Effective mass along ∇z from the ground state's density, in a monoclinic lattice with space group Pm

In the infinite continuum, H = −∇² + (∇²√ρ)/√ρ has ground state √ρ, where

ρ = 1 + 0.15 C₁ + 0.15 C₂ − 0.2 C₃ − 0.2 C₄
C₁ = cos x
C₂ = sin x
C₃ = cos z
C₄ = cos x cos y

The coordinates are the phases of the reciprocal basis vectors, in which ∇² = ∂x² + 0.5∂x∂z + 1.25∂y² + 1.5∂z². For small k along ∇z the lowest band is φ|k|². Bound φ = m/m*, which is also a mean-field condensate's superfluid fraction at this density.

Bounds are rounded outwards (lower ones down, upper ones up). Percentages come from the printed numbers.

For periodic u, the state √ρ exp(iκ(z + u)) has energy κ²J, where J = ⟨ρ|∇(z + u)|²⟩ is a mean over the cell. The best u is exact to order κ², so φ = min J/1.5. Subdividing the cell proves 0.41 ≤ ρ ≤ 1.59, so φ ≥ 0.41. By Cauchy–Schwarz, any conserved current also gives a lower bound. A uniform one gives φ ≥ 1/⟨1/ρ⟩ ≥ 0.94. At fixed z, ρ averages to 1 − 0.2 cos z, so the best u(z) gives the harmonic mean of that, φ ≤ 0.980.

Any u has a residual r = ∇·ρ∇(z + u), and correcting it would lower J by exactly ⟨r (−∇·ρ∇)⁻¹ r⟩. Replacing ρ there by its extremes puts the minimum between J − R/0.41 and J − R/1.59, where R = ⟨r (−∇²)⁻¹ r⟩. These 17 waves are needed, with −∇²f = tf:

wave | t | mean square
f₁ = cos x | 1 | 1/2
f₂ = sin x | 1 | 1/2
f₃ = sin z | 1.5 | 1/2
f₄ = sin x cos y | 2.25 | 1/4
f₅ = cos y | 1.25 | 1/2
f₆ = cos(x − z) | 2 | 1/2
f₇ = sin(x − z) | 2 | 1/2
f₈ = cos(x + z) | 3 | 1/2
f₉ = sin(x + z) | 3 | 1/2
f₁₀ = sin(x − z) cos y | 3.25 | 1/4
f₁₁ = cos 2x | 4 | 1/2
f₁₂ = sin 2x | 4 | 1/2
f₁₃ = sin(x + z) cos y | 4.25 | 1/4
f₁₄ = cos 2x cos y | 5.25 | 1/4
f₁₅ = sin 2x cos y | 5.25 | 1/4
f₁₆ = sin 2z | 6 | 1/2
f₁₇ = sin 2x cos 2y | 9 | 1/4

∇z·∇C₁ = −0.25 f₂, ∇z·∇C₂ = 0.25 f₁, ∇z·∇C₃ = −1.5 f₃ and ∇z·∇C₄ = −0.25 f₄. So u = 0 has r = 0.0375 f₁ − 0.0375 f₂ + 0.3 f₃ + 0.05 f₄ and R = 0.0375²×(1/2)/1 + 0.0375²×(1/2)/1 + 0.3²×(1/2)/1.5 + 0.05²×(1/4)/2.25 ≈ 0.031684, giving 0.948 ≤ φ ≤ 0.987. Next vary u in f₁, f₂, f₃ and f₄.

−∇·(C₁∇f₁) = f₁₁
−∇·(C₂∇f₁) = f₁₂
−∇·(C₃∇f₁) = (3/8) f₆ + (5/8) f₈
−∇·(C₄∇f₁) = f₁₄
−∇·(C₁∇f₂) = f₁₂
−∇·(C₂∇f₂) = −f₁₁
−∇·(C₃∇f₂) = (3/8) f₇ + (5/8) f₉
−∇·(C₄∇f₂) = f₁₅
−∇·(C₁∇f₃) = −(5/8) f₇ + (7/8) f₉
−∇·(C₂∇f₃) = (5/8) f₆ − (7/8) f₈
−∇·(C₃∇f₃) = (3/2) f₁₆
−∇·(C₄∇f₃) = −(5/8) f₁₀ + (7/8) f₁₃
−∇·(C₁∇f₄) = (13/8) f₁₅
−∇·(C₂∇f₄) = (5/8) f₅ − (13/8) f₁₄
−∇·(C₃∇f₄) = f₁₀ + (5/4) f₁₃
−∇·(C₄∇f₄) = (1/2) f₁₂ + (9/8) f₁₇

With coefficients c₁, c₂, c₃ and c₄, J = 1.5 − 0.0375 c₁ + 0.0375 c₂ − 0.3 c₃ − 0.025 c₄ + 0.5 c₁² + 0.5 c₂² + 0.75 c₃² + 0.5625 c₄². Near its minimum, u = 0.04 f₁ − 0.04 f₂ + 0.2 f₃ + 0.02 f₄ has J ≈ 1.46833 and
r = −0.0025 f₁ + 0.0025 f₂ + 0.005 f₄ − 0.001875 f₅ − 0.01575 f₆ + 0.01575 f₇ + 0.03125 f₈ − 0.03125 f₉ − 0.021 f₁₀ − 0.012 f₁₁ + 0.002 f₁₂ + 0.04 f₁₃ + 0.012875 f₁₄ − 0.012875 f₁₅ + 0.06 f₁₆ + 0.0045 f₁₇.
Then R ≈ 0.000923 (its largest parts being 33% from f₁₆, 18% from f₉ and 18% from f₈), so 0.9773 ≤ φ ≤ 0.9785. The best u has the symmetry of ∇z·∇ρ, and all such waves up to a cutoff give:

symmetrized waves in u | J/1.5 ≤ | φ ≥ | φ ≤ | width/(1 − φ) | time
9 with t ≤ 2.25 | 0.97880 | 0.97750 | 0.97846 | 4.4% | 1 ms
21 with t ≤ 4.5 | 0.97848 | 0.97790 | 0.97833 | 2.0% | 1 ms
50 with t ≤ 8 | 0.978225 | 0.978204 | 0.978220 | 0.073% | 1 ms
113 with t ≤ 15.25 | 0.97821539 | 0.97821412 | 0.97821507 | 0.0044% | 2 ms
250 with t ≤ 26.5 | 0.97821480 | 0.97821476 | 0.97821480 | 0.00018% | 5 ms

So 1.02227036 ≤ m*/m ≤ 1.02227041. Second order in ρ − 1 gives 1 − 0.031684/1.5, which is provably too high, by about 3.0% of 1 − φ. Along ∇x, φ lies in [0.9713, 0.9714], so that direction is heavier. Along ∇y, φ lies in [0.9942, 0.9943], so that direction is lighter.

Changing the modulation gives:

ρ | second order | certified φ
1 + 0.075 C₁ + 0.075 C₂ − 0.1 C₃ − 0.1 C₄ | 0.9947 | [0.9946, 0.9947]
1 + 0.15 C₂ − 0.2 C₃ − 0.2 C₄ | 0.9793 | [0.9788, 0.9789]
1 + 0.15 C₁ − 0.2 C₃ − 0.2 C₄ | 0.9793 | [0.9788, 0.9789]
1 + 0.15 C₁ + 0.15 C₂ − 0.2 C₄ | 0.9989 | [0.9988, 0.9989]
1 + 0.15 C₁ + 0.15 C₂ − 0.2 C₃ | 0.9791 | [0.9785, 0.9786]